The low levels of NeH₆¹⁵⁺ as a centred squashed octahedron

Nucleus 1 (charge 10) is at (0,0,0); nuclei 2–5 (charge 1) are at height z = 0, 2 from the z axis, at azimuths 0°, 90°, 180° and 270°; nucleus 6 (charge 1) is at (0,0,1.6); nucleus 7 (charge 1) is at (0,0,−1.6). They are held fixed. An electron in ℝ³, at distances r₁, …, r₇ from them, has H = −½Δ − 10/r₁ − 1/r₂ − … − 1/r₇ in atomic units. Which levels lie below −7.605, and in what order?

Bounds are rounded outwards (lower ones down, upper ones up). Gaps come from the printed bounds.

The point group D₄h makes the sites within {2–5} and {6,7} equivalent. Its 10 symmetry sectors are named here by a function that belongs to each, about the centroid, (s) being the invariant one and φ the azimuth; (x,y) and (xz) are 2-fold. The second level of (s) is called 2(s). One s orbital on each of the 7 sites spans 3×(s), (x,y), (z) and (x²−y²), and the 21 p orbitals span 2×(s), 4×(x,y), 3×(z), (xy), 2×(xz), (x²−y²), (z(x²−y²)) and (sin 4φ).

Charge 10 alone has shells at −50, −25/2 and −50/9, and the others add −3.25 at its site. First-order perturbation theory within each shell is uncertified, and its states, described in brackets, needn't resemble the true ones. Matched to each sector's levels by rank, it puts 1(s) (1s) near −53.25, 1(z) (2p) near −15.78, 2(s) (2s) near −15.75, 1(x,y) (2p) near −15.74, 3(s) (mostly 3d) near −9.002, 2(z) (3p) near −8.858, 1(x²−y²) (3d) near −8.798, 1(xz) (3d) near −8.741, 2(x,y) (3p) near −8.705, 4(s) (mostly 3s) near −8.703 and 1(xy) (3d) near −8.683.

By Birman–Schwinger, the levels below −(3.9)²/2 are as many as the eigenvalues above 3.9 of Σ ZᵢPᵢₙ/n, where Zᵢ is site i's charge and Pᵢₙ projects on its shell n of Sturmians (hydrogen orbitals with exponent 3.9) in the inner product of −½Δ + 7.605. Past shell N, replacing 1/n by 0 can only lower that count, and by 1/(N+1) only raise it. The larger count is finite once 16/(N+1) < 3.9, from N = 4 on. Interval arithmetic gives these numbers of levels in each sector, and of states in all:
N | (s) | (x,y) | (z) | (xy) | (xz) | (x²−y²) | others | states | time
2 | ≥2 | ≥1 | ≥1 | ≥0 | ≥0 | ≥0 | ≥0 | ≥5 | 10 ms
3 | ≥2 | ≥1 | ≥1 | ≥0 | ≥0 | ≥0 | ≥0 | ≥5 | 20 ms
4 | 2–6 | 1–3 | 1–3 | 0–1 | 0–1 | 0–2 | 0 | 5–20 | 40 ms
6 | 4 | 2 | 2 | 0–1 | 0–1 | 1 | 0 | 11–14 | 70 ms
8 | 4 | 2 | 2 | 1 | 1 | 1 | 0 | 14 | 0.1 s
So exactly 14 states, not counting spin, lie below −7.605.

Moving the exponent from 3.9 until a count changes encloses each level E.
level | N=4 (0.1 s) | N=8 (0.3 s) | N=14 (3.5 s) | functions | last gap/(−E)
1(s) | [−62.8, −50.0] | [−56.9, −50.0] | [−54.5, −51.6] | 592 | 6%
2(s) | [−19.3, −13.1] | [−16.9, −15.1] | [−16.22, −15.34] | 592 | 6%
3(s) | [−10.9, −6.9] | [−9.38, −8.70] | [−9.14, −9.01] | 592 | 1%
4(s) | [−10.6, −6.7] | [−9.08, −8.40] | [−8.91, −8.58] | 592 | 4%
1(x,y) | [−19.3, −12.6] | [−16.5, −14.4] | [−15.86, −15.47] | 952 | 3%
2(x,y) | [−10.6, −6.9] | [−9.18, −8.10] | [−8.83, −8.56] | 952 | 3%
1(z) | [−19.3, −12.8] | [−16.5, −14.5] | [−15.90, −15.52] | 520 | 2%
2(z) | [−10.8, −7.0] | [−9.37, −8.32] | [−9.03, −8.78] | 520 | 3%
1(xy) | [−10.4, −6.5] | [−8.84, −8.21] | [−8.702, −8.648] | 444 | 0.6%
1(xz) | [−10.5, −6.6] | [−8.89, −8.29] | [−8.761, −8.710] | 819 | 0.6%
1(x²−y²) | [−10.5, −6.4] | [−8.94, −8.36] | [−8.821, −8.773] | 500 | 0.5%
Of 47 pairs of levels in different sectors, these columns order 24, 24 and 33. N = 14 proves 1(s) < (2(s), 1(z), 1(x,y), not fully ordered) < (3(s), 2(z), 4(s), 2(x,y), 1(x²−y²), 1(xz), 1(xy), not fully ordered).

The counts are also what Lehmann's method needs. If (H−λ)(H+7.605) is negative on the span of m independent trial functions of a sector, the top m of its counted levels lie above λ. With Ritz's upper bounds, even-tempered s, p, d and f Gaussians of that symmetry give
1(s) in [−53.2515, −53.2499], 2(s) in [−15.7523, −15.7504], 3(s) in [−9.0632, −9.0583] and 4(s) in [−8.7421, −8.7347] (180 functions, 15 s);
1(x,y) in [−15.73659, −15.73566] and 2(x,y) in [−8.7371, −8.7291] (162 functions, 31 s);
1(z) in [−15.77991, −15.77901] and 2(z) in [−8.9438, −8.9398] (113 functions, 10 s);
1(xy) in [−8.6948, −8.6893] (54 functions, 6.5 s);
1(xz) in [−8.7550, −8.7489] (86 functions, 20 s);
1(x²−y²) in [−8.8124, −8.8098] (97 functions, 11 s).
Taking the better of each pair of bounds, 1(s) < 1(z) < 2(s) < 1(x,y) < 3(s) < 2(z) < 1(x²−y²) < 1(xz) < (4(s), 2(x,y), overlapping) < 1(xy).

The first excitation, to 1(z), costs between 37.4 and 37.5. Among the pairs of levels in different sectors that the first-order estimate orders, these bounds confirm 46 and reverse none.

With all lengths times 0.5, N = 14 gives 1(s) in [−57.0, −55.8], 1(z) in [−19.16, −19.10], 2(s) in [−19.13, −18.70], 1(x,y) in [−18.899, −18.836], 3(s) in [−11.9394, −11.9306], 2(z) in [−10.764, −10.677], 1(x²−y²) in [−11.7488, −11.7405], 1(xz) in [−11.069, −11.063], 4(s) in [−10.66, −10.29], 2(x,y) in [−10.871, −10.791] and 1(xy) in [−11.0105, −11.0046]. So on the way 2(z) crosses 1(x²−y²), 2(z) crosses 1(xz), 2(z) crosses 2(x,y), 2(z) crosses 1(xy), 4(s) crosses 1(xy) and 2(x,y) crosses 1(xy).